Critical couplings of the well e^(−r) + e^(−2r), from Birman–Schwinger traces

In the continuum in three dimensions, H = −∇² − g v(r) (ħ = 1, mass ½), with v(r) = e^(−r) + e^(−2r). Bound states with ℓ = 0 appear at couplings g₁ < g₂ < …. Bound the first two from the sums Tₙ = Σⱼ gⱼ⁻ⁿ, then repeat for v multiplied by e^(−r) and for v multiplied by r.

Bounds are rounded outwards (lower ones down, upper ones up). Percentages come from the printed numbers.

At zero energy the reduced radial function obeys f″ = −g v f. Starting from f(∞) = 1, it is regular when the Jost function D(g) = f(0) vanishes. In f = Σ(−g)ⁿfₙ, with f₀ = 1, each fₙ₊₁ is v fₙ integrated twice from infinity. With D = Σ(−g)ⁿdₙ:

v f₀ = e^(−r) + e^(−2r)
f₁ = e^(−r) + e^(−2r)/4
d₁ = 1 + 1/4 = 5/4 = 1.25
v f₁ = e^(−2r) + 5e^(−3r)/4 + e^(−4r)/4
f₂ = e^(−2r)/4 + 5e^(−3r)/36 + e^(−4r)/64
d₂ = 1/4 + 5/36 + 1/64 = 233/576 ≈ 0.4045139
v f₂ = e^(−3r)/4 + 7e^(−4r)/18 + 89e^(−5r)/576 + e^(−6r)/64
f₃ = e^(−3r)/36 + 7e^(−4r)/288 + 89e^(−5r)/14400 + e^(−6r)/2304
d₃ = 1/36 + 7/288 + 89/14400 + 1/2304 = 1127/19200 ≈ 0.05869792
v f₃ = e^(−4r)/36 + 5e^(−5r)/96 + 439e^(−6r)/14400 + 127e^(−7r)/19200 + e^(−8r)/2304
f₄ = e^(−4r)/576 + e^(−5r)/480 + 439e^(−6r)/518400 + 127e^(−7r)/940800 + e^(−8r)/147456
d₄ = 1/576 + 1/480 + 439/518400 + 127/940800 + 1/147456 = 1563293/325140480 ≈ 0.004808054
d₅ ≈ 0.0002524987, d₆ ≈ 9.217644×10⁻⁶

Decimals are shown rounded, and later steps use unrounded values. D is the determinant Π(1 − g/gⱼ) of a positive kernel, so T₁ = d₁, T₂ = d₁T₁ − 2d₂, and so on by Newton's identities:

T₂ = 25/16 − 233/288 = 217/288 ≈ 0.7534722
T₃ = 1085/1152 − 1165/2304 + 1127/6400 = 2939/4800 ≈ 0.6122917
T₄ = 2939/3840 − 50561/165888 + 1127/15360 − 1563293/81285120 = 41838653/81285120 ≈ 0.5147148
T₅ ≈ 0.4351927, T₆ ≈ 0.3683594

Positivity means Tₙ^(−1/n) < g₁ < Tₙ₋₁/Tₙ. By Bonferroni's inequalities, the first zero of D cut off at order n is a lower bound for odd n and an upper one for even n. A validated node count gives 1.18111699 < g₁ < 1.18111700, and brackets give each printed bound's relative error, from the middle of that interval.

n | Tₙ^(−1/n) | Tₙ₋₁/Tₙ | zero at order n
1 | 0.80 (32%) | none | 0.80 (32%)
2 | 1.152 (2.5%) | 1.66 (41%) | none
3 | 1.1776 (0.30%) | 1.231 (4.2%) | 1.164 (1.4%)
4 | 1.18061 (0.043%) | 1.1896 (0.72%) | 1.1823 (0.10%)
5 | 1.181037 (0.0068%) | 1.1828 (0.14%) | 1.181069 (0.0041%)
6 | 1.181103 (0.0012%) | 1.18144 (0.027%) | 1.1811186 (0.00014%)

Four traces also define a 2×2 Ritz problem, (T₁ − gT₂)(T₃ − gT₄) = (T₂ − gT₃)², or g² − 14.08805g + 15.29493 = 0. Its roots G₁ ≈ 1.18541 and G₂ ≈ 12.903 give g₁ ≤ 1.1855, 1.9 times closer than T₃/T₄, and g₂ ≤ 12.91. Taking G₂⁻⁴ ≈ 0.0000361 out of T₄ raises that trace's bound from 1.180615 to g₁ ≥ 1.180635, which removes 4.0% of its error. Taking G₁⁻² ≈ 0.71164 out of T₂ gives g₂ ≥ 4.88, which is 17% below the node count's g₂ ≈ 5.8603.

For v multiplied by e^(−r):
v f₀ = e^(−2r) + e^(−3r)
f₁ = e^(−2r)/4 + e^(−3r)/9
d₁ = 1/4 + 1/9 = 13/36 ≈ 0.3611111
v f₁ = e^(−4r)/4 + 13e^(−5r)/36 + e^(−6r)/9
f₂ = e^(−4r)/64 + 13e^(−5r)/900 + e^(−6r)/324
d₂ = 1/64 + 13/900 + 1/324 = 4297/129600 ≈ 0.03315586
v f₂ = e^(−6r)/64 + 433e^(−7r)/14400 + 71e^(−8r)/4050 + e^(−9r)/324
f₃ = e^(−6r)/2304 + 433e^(−7r)/705600 + 71e^(−8r)/259200 + e^(−9r)/26244
d₃ = 1/2304 + 433/705600 + 71/259200 + 1/26244 ≈ 0.001359714
d₄ ≈ 0.00003143527
T₂ = 169/1296 − 4297/64800 = 4153/64800 ≈ 0.06408951
T₃ = 53989/2332800 − 55861/4665600 + 2797651/685843200 = 209177/13716864 ≈ 0.01524962
T₄ ≈ 0.005506808 − 0.002124943 + 0.0004910077 − 0.0001257411 ≈ 0.003747132
Then g² − 49.44062g + 184.1038 = 0, so 4.0418 ≤ g₁ ≤ 4.057 and, from T₂, 17.3 ≤ g₂ ≤ 45.4.

For v multiplied by r:
v f₀ = r e^(−r) + r e^(−2r)
f₁ = (2 + r)e^(−r) + (1/4 + r/4)e^(−2r)
d₁ = 2 + 1/4 = 9/4 = 2.25
v f₁ = (2r + r²)e^(−2r) + (9r/4 + 5r²/4)e^(−3r) + (r/4 + r²/4)e^(−4r)
f₂ = (7/8 + r + r²/4)e^(−2r) + (7/27 + 47r/108 + 5r²/36)e^(−3r) + (7/512 + r/32 + r²/64)e^(−4r)
d₂ = 7/8 + 7/27 + 7/512 = 15869/13824 ≈ 1.147931
v f₂ = (7r/8 + r² + r³/4)e^(−3r) + (245r/216 + 155r²/108 + 7r³/18)e^(−4r) + (3773r/13824 + 403r²/864 + 89r³/576)e^(−5r) + (7r/512 + r²/32 + r³/64)e^(−6r)
f₃ = (53/324 + 65r/216 + r²/6 + r³/36)e^(−3r) + (1081/13824 + 433r/2304 + 109r²/864 + 7r³/288)e^(−4r) + (216677/21600000 + 261733r/8640000 + 88r²/3375 + 89r³/14400)e^(−5r) + (53/165888 + 65r/55296 + r²/768 + r³/2304)e^(−6r)
d₃ = 53/324 + 1081/13824 + 216677/21600000 + 53/165888 = 14522597/57600000 ≈ 0.2521284
d₄ ≈ 0.03065973
T₂ = 81/16 − 15869/6912 = 19123/6912 ≈ 2.766638
T₃ = 19123/3072 − 15869/6144 + 14522597/19200000 = 42225361/9600000 ≈ 4.398475
T₄ ≈ 9.896569 − 3.175910 + 0.5672889 − 0.1226389 ≈ 7.165309
Then g² − 8.283095g + 4.698520 = 0, so 0.61121 ≤ g₁ ≤ 0.6126 and, from T₂, 3.13 ≤ g₂ ≤ 7.68.

In these two cases node counts give g₁ ≈ 4.0433 and 0.61133, and g₂ ≈ 20.747 and 3.6788, so g₂/g₁ goes from 4.96 to 5.13 and 6.02. Bargmann's 1/T₁ now falls short of g₁ by 32% and 27%, and T₂^(−1/2) by 2.3% and 1.7%.